Temple and Lehmann bounds for a potential that changes its power in the p wave

In the continuum in three dimensions, H = −∇² + V(r) (ħ = 1, mass ½), with V(r) = 0.5r√(1 + r²). Bound the lowest level E with ℓ = 1, using N-term polynomials in r times r² e^(−1.5r) or in r² times r² e^(−0.35r²) as reduced radial functions. Errors are relative to the kinetic energy.

Bounds are rounded outwards (lower ones down, upper ones up), and Temple's parameter ρ is rounded down. Errors and the gap come from the printed numbers.

Temple's bound, E ≥ ⟨H⟩ − σ²/(ρ − ⟨H⟩) with σ² = ⟨H²⟩ − ⟨H⟩², follows from (H − E)(H − ρ) ≥ 0. It needs a ρ above ⟨H⟩ and no higher than the rest of this sector's spectrum. Interval arithmetic shows V ≥ 0.499849r². That harmonic potential, a constant plus b²r² with b = 0.707, adds b(4n + 5) to that constant for n nodes. It therefore has its second level at 0.707·9 ≈ 6.363, so take ρ = 6.363. For reference, node counting gives 3.76387203 < E < 3.76387205, with a kinetic energy near 1.78. The tables give the N-term Ritz upper bound, that state's variance and Temple bound, and Lehmann's lower bound. Brackets give errors from the middle of the node count's interval.

For u = r² e^(−1.5r), Hu/u = 6/r − 2.25 + 0.5r√(1 + r²). ⟨1/r⟩ = 3/4 = 0.75 and ⟨r√(1 + r²)⟩ ≈ 3.777113, so ⟨H⟩ ≈ 4.138557. The square is 36/r² − 27/r + 5.0625 + r²(0.25 + 0.25r²) + 6√(1 + r²) − 2.25r√(1 + r²), so ⟨H²⟩ ≈ 27.00000 − 20.25000 + 5.06250 + 6.01852 + 11.88420 − 8.49851 ≈ 21.21671 and σ² ≈ 4.0891. Temple subtracts 4.0891/2.2244 ≈ 1.838.
With u normalized and ru added, the matrices of 1, H and H² are S ≈ [[1, 1.66667], [1.66667, 3.33333]], H ≈ [[4.13856, 6.52198], [6.52198, 14.654]] and G ≈ [[21.2167, 26.5805], [26.5805, 75.0064]]. From the unrounded entries, Ritz's equation is λ² − 12.0766λ + 32.5981 ≈ 0. Lehmann's bound, the best Temple bound in the span, is the root below ρ of det(G − ρH − λ(H − ρS)), here λ² − 22.8567λ + 61.9175 ≈ 0.
N | Ritz | its σ² | its Temple bound | Lehmann
1 | 4.14 (21%) | 4.09 | 2.30 (82%) | 2.30 (82%)
2 | 4.073 (17%) | 2.62 | 2.92 (47%) | 3.14 (35%)
3 | 3.808 (2.5%) | 0.584 | 3.57 (11%) | 3.66 (5.8%)
4 | 3.794 (1.7%) | 0.689 | 3.52 (14%) | 3.668 (5.4%)
6 | 3.7664 (0.14%) | 0.0701 | 3.739 (1.4%) | 3.752 (0.67%)
8 | 3.7650 (0.063%) | 0.0417 | 3.748 (0.89%) | 3.7577 (0.35%)
At N = 8 (0.7 s), the Ritz state's innermost 1% of probability carries 42% of σ², and its outermost 1% carries 44%.

For u = r² e^(−0.35r²), Hu/u = 3.5 − 0.49r² + 0.5r√(1 + r²). ⟨r²⟩ = 25/7 ≈ 3.5714285714 and ⟨r√(1 + r²)⟩ ≈ 4.0285533087, so ⟨H⟩ ≈ 3.764276654. The square is 12.25 − 3.43r² + 0.2401r⁴ + r²(0.25 + 0.25r²) + 3.5r√(1 + r²) − 0.49r³√(1 + r²), so ⟨H²⟩ ≈ 12.25000000 − 12.25000000 + 4.28750000 + 5.35714286 + 14.09993658 − 9.57360017 ≈ 14.17097927 and σ² ≈ 0.0012005. Temple subtracts 0.0012005/2.5987 ≈ 0.0004620.
Adding r²u gives S ≈ [[1, 3.57143], [3.57143, 17.8571]], H ≈ [[3.76428, 13.519], [13.519, 82.1999]] and G ≈ [[14.171, 51.3881], [51.3881, 408.253]]. From the unrounded entries, Ritz's equation is λ² − 10.3595835λ + 24.8254531 ≈ 0. Lehmann's is λ² − 10.3706795λ + 24.8671034 ≈ 0.
N | Ritz | its σ² | its Temple bound | Lehmann
1 | 3.764277 (0.023%) | 0.001201 | 3.763814 (0.0033%) | 3.763814 (0.0033%)
2 | 3.763886 (0.00078%) | 0.000104 | 3.763845 (0.0015%) | 3.763845 (0.0015%)
3 | 3.7638768 (0.00027%) | 0.0000536 | 3.763856 (0.00090%) | 3.763856 (0.00090%)
4 | 3.7638742 (0.00012%) | 0.0000319 | 3.763861 (0.00062%) | 3.763861 (0.00062%)
6 | 3.76387266 (0.000035%) | 0.0000137 | 3.7638673 (0.00027%) | 3.7638673 (0.00027%)
8 | 3.76387228 (0.000013%) | 6.95×10⁻⁶ | 3.7638696 (0.00014%) | 3.7638696 (0.00014%)
At N = 8 (0.8 s), the Ritz state's innermost 1% of probability carries 59% of σ², and its outermost 1% carries 9%. The node count's ρ = 6.59 would take Lehmann's bound to 3.7638698 (0.00013%).

With ρ = 6.363, the tables give at best 3.7638696 ≤ E ≤ 3.76387228, a gap of 0.00015%.